Weighted clusters for the spin-1/2 Heisenberg model on the J₁–J₂ face-centred cubic lattice, J = (1, 0.4)

Spins 1/2 sit on the infinite J₁–J₂ face-centred cubic lattice. Its 3D cell has one site (A), and A(1,0,0) is A shifted by (1,0,0) cells. Each cell's nine bonds form two symmetry classes:
class 1, J₁ = 1: A–A(1,0,0), A–A(0,1,0), A–A(0,0,1), A–A(1,−1,0), A–A(1,0,1), A–A(0,1,1) (first neighbours, making a connected net)
class 2, J₂ = 0.4: A–A(1,1,1), A–A(1,−1,1), A–A(1,−1,−1) (second neighbours, making separate nets)
H = Σ J Sᵢ·Sⱼ counts each bond once, with ħ = 1. Bound the ground-state energy per site, e.

Bounds are rounded outwards (lower ones down, upper ones up), and a tiny safety margin can shift even round values. Gaps and percentages come from the printed numbers.

Let c₁, c₂ be the means of ⟨S·S⟩ over each class. Then e = 6c₁ + 1.2 c₂. Adding angular momenta shows 3c₁ ≥ −3/4 on a triangle (A, A(1,0,0), A(0,0,−1)) and 8c₁ + 2c₂ ≥ −3/2 on a 5-site simplex (A, A(1,0,0), A(0,0,−1), A(1,−1,0), A(0,−1,−1)). Multiplying by 0.4 and 0.6 and summing gives e ≥ −1.2000.

Any state bounds e from above. These repeat a unit along the given cell vectors, perhaps with commuting or disjoint gates on top, so that interval arithmetic can evaluate them on the infinite lattice.
optimized unit | repeated by | e ≤
four unentangled spins | (1,1,1) (1,0,2) (1,−1,−1) | −0.4 + 10⁻⁶
four spins with 36 commuting gates exp(−iθSᶻSᶻ), one a bond, in local axes | (1,1,1) (1,0,2) (1,−1,−1) | −0.5848
one 8-site cluster | (2,0,0) (1,0,2) (1,−2,0) | −0.5120
one 8-site cluster joined by two 4-site gates | (2,0,0) (1,0,2) (1,−2,0) | −0.5636

For Anderson's cluster bound, spread one cell's total couplings, 6 for c₁ and 1.2 for c₂, over the matching terms in a cluster, to make an operator W. Averaged over its symmetry copies, ⟨W⟩ = e in the ground state, so e ≥ λ for its lowest eigenvalue λ. The weights can be tuned, and other terms added with weights that cancel over equivalent places, since neither changes that average. These are six of 50 clusters tried with tuned weights, each the best trade-off of bound and simplicity in its size range, except V, picked as a weaker contrast:
I, a 5-site simplex: A, A(1,0,0), A(0,0,−1), A(1,−1,0), A(0,−1,−1)
II, a tetrahedron with four of its 36 neighbours: A, A(1,0,0), A(0,0,−1), A(0,−1,−1), A(1,−1,0), A(1,−1,−1), A(0,1,0), A(−1,0,−1)
III, a 5-site simplex with six of its 38 neighbours: A, A(1,0,0), A(0,0,−1), A(1,−1,0), A(0,−1,−1), A(1,−1,−1), A(0,−1,0), A(−1,0,−1), A(−1,0,0), A(0,1,0), A(1,0,1)
IV, a class-1 tetrahedron with nine of its 36 neighbours: A, A(1,0,0), A(0,1,0), A(0,0,−1), A(0,1,1), A(0,1,−1), A(0,−1,−1), A(1,1,0), A(1,−1,0), A(1,0,1), A(1,0,−1), A(1,1,1), A(1,−1,−1)
V, A with twelve of its 18 neighbours: A, A(1,0,0), A(−1,0,0), A(0,1,0), A(0,−1,0), A(0,0,1), A(0,0,−1), A(1,−1,0), A(−1,1,0), A(1,0,1), A(−1,0,−1), A(0,1,1), A(0,−1,−1)
VI, a class-1 tetrahedron with twelve of its 36 neighbours: A, A(1,0,0), A(0,1,0), A(0,0,−1), A(1,1,0), A(1,−1,0), A(−1,1,0), A(1,0,1), A(1,0,−1), A(−1,0,−1), A(0,1,1), A(0,1,−1), A(0,−1,−1), A(1,1,1), A(1,−1,−1), A(−1,1,−1)

The table has certified lower bounds on e, with the number of free weights in brackets. The gap is from a row's best bound to the best trial state's energy, relative to that energy's magnitude, 0.5848.
cluster | sites | bonds by class | equal weights | tuned weights | added pair terms | added four-site terms | gap | seconds
I | 5 | 8+2 | −1.2001 | −1.2001 (1) | none free | none free | 105% | <0.1
II | 8 | 18+4 | −1.2346 | −0.9991 (8) | −0.9990 (9) | −0.9368 (47) | 60% | 0.4
III | 11 | 27+8 | −1.0918 | −0.8947 (21) | −0.8906 (29) | not run | 52% | 1
IV | 13 | 36+9 | −0.9894 | −0.8314 (8) | −0.8291 (12) | not run | 42% | 3
V | 13 | 36+12 | −0.9897 | −0.8515 (1) | none free | −0.8493 (4) | 45% | 1
VI | 16 | 48+12 | −0.9880 | −0.8023 (3) | −0.7993 (4) | not run | 37% | 28
On VI, tuned weights close 46% of the gap from −0.9880 and added pair terms 0.74%.

Number the sites of VI from 1 to 16. Each row's terms share its weight evenly.
for | terms | equal weight | mean in a ground state of that W | tuned weight
c₁ | 1–2, 1–3, 1–4, 2–3, 2–4, 3–4 | 0.75 | −0.177 | 1.84
c₁ | 1–6, 1–7, 1–8, 1–10, 1–11, 1–13, 2–5, 2–6, 2–8, 2–9, 2–14, 2–15, 3–5, 3–7, 3–11, 3–12, 3–14, 3–16, 4–9, 4–10, 4–12, 4–13, 4–15, 4–16 | 3 | −0.028 | 3.27
c₁ | 5–9, 5–12, 6–13, 6–15, 7–10, 7–16, 8–11, 8–14, 9–12, 10–16, 11–14, 13–15 | 1.5 | −0.154 | 0.67
c₁ | 5–14, 6–8, 7–11, 9–15, 10–13, 12–16 | 0.75 | −0.539 | 0.22
c₂ | 1–14, 1–15, 1–16, 2–11, 2–12, 2–13, 3–8, 3–9, 3–10, 4–5, 4–6, 4–7 | 1.2 | −0.114 | 1.2
Equal weights let c₁ be −0.539 on 5–14 but −0.028 on the equivalent 1–6. Tuning gives these two terms the weights 0.037 and 0.14, and both means become −0.140 in a mixture of the tuned W's lowest states. For total Sᶻ = 0, 1, 2, 3, 4, W's lowest levels are −0.8023, −0.8022, −0.8022, −0.8022, −0.8022, and no other sector goes below the least of them. With these rounded weights, interval Cholesky factorization proves W ≥ −0.8024, so e ≥ −0.8024. The table's −0.8023 comes from a separate certificate, with the weights tuned to seven decimals.

That optimum still tells apart operators that the lattice makes equivalent. Added terms equalize the set below.
added terms | mean beforehand | weight
S·S on 1–5, 1–9, 1–12, 2–7, 2–10, 2–16, 3–6, 3–13, 3–15, 4–8, 4–11, 4–14 | 0.067 | −0.16
S·S on 5–8, 5–11, 5–15, 5–16, 6–9, 6–10, 6–11, 6–14, 7–8, 7–12, 7–13, 7–14, 8–13, 8–15, 9–13, 9–14, 9–16, 10–11, 10–12, 10–15, 11–16, 12–14, 12–15, 13–16 | 0.100 | 0.16
The five earlier weights are now 1.76, 3.36, 0.65, 0.23, 1.2. With this rounding, W ≥ −0.7995, so e ≥ −0.7995, a gain of 0.0029. The table's −0.7993 comes from a separate certificate, with the weights tuned to seven decimals.

The best lower bound is the table's entry for VI with added pair terms, whose certificate isn't printed. So −0.7993 ≤ e ≤ −0.5848, which is 0.1848 to 0.3993 below the unentangled state's −0.4.
uncertified mean | optimum of cluster VI | best trial state | difference × coefficient in e
c₁ | −0.1439 | −0.1128 | 0.1866
c₂ | 0.0536 | 0.0766 | 0.0276
The last column adds up to 0.2142, which differs from cluster VI's gap of 0.2145 owing to rounding.

Retuning cluster IV, without added terms, at other values of J₂ gives these bounds, beside its uncertified means:
J₂ | e ≥ | c₁ | c₂
−0.2 | −1.0645 | −0.16 | 0.20
0 | −0.9553 | −0.16 | 0.16
0.2 | −0.8741 | −0.16 | 0.11
0.6 | −0.9074 | −0.07 | −0.27
0.8 | −1.1030 | −0.04 | −0.36
1.2 | −1.5642 | −0.02 | −0.40
Used as a trial state at another J₂, the original ground state has energy e + (3c₂)(J₂ − 0.4), which can't be below that row's bound. Since e ≤ −0.5848, J₂ = 1.2 gives c₂ ≥ (−1.5642 + 0.5848)/2.4 ≥ −0.409.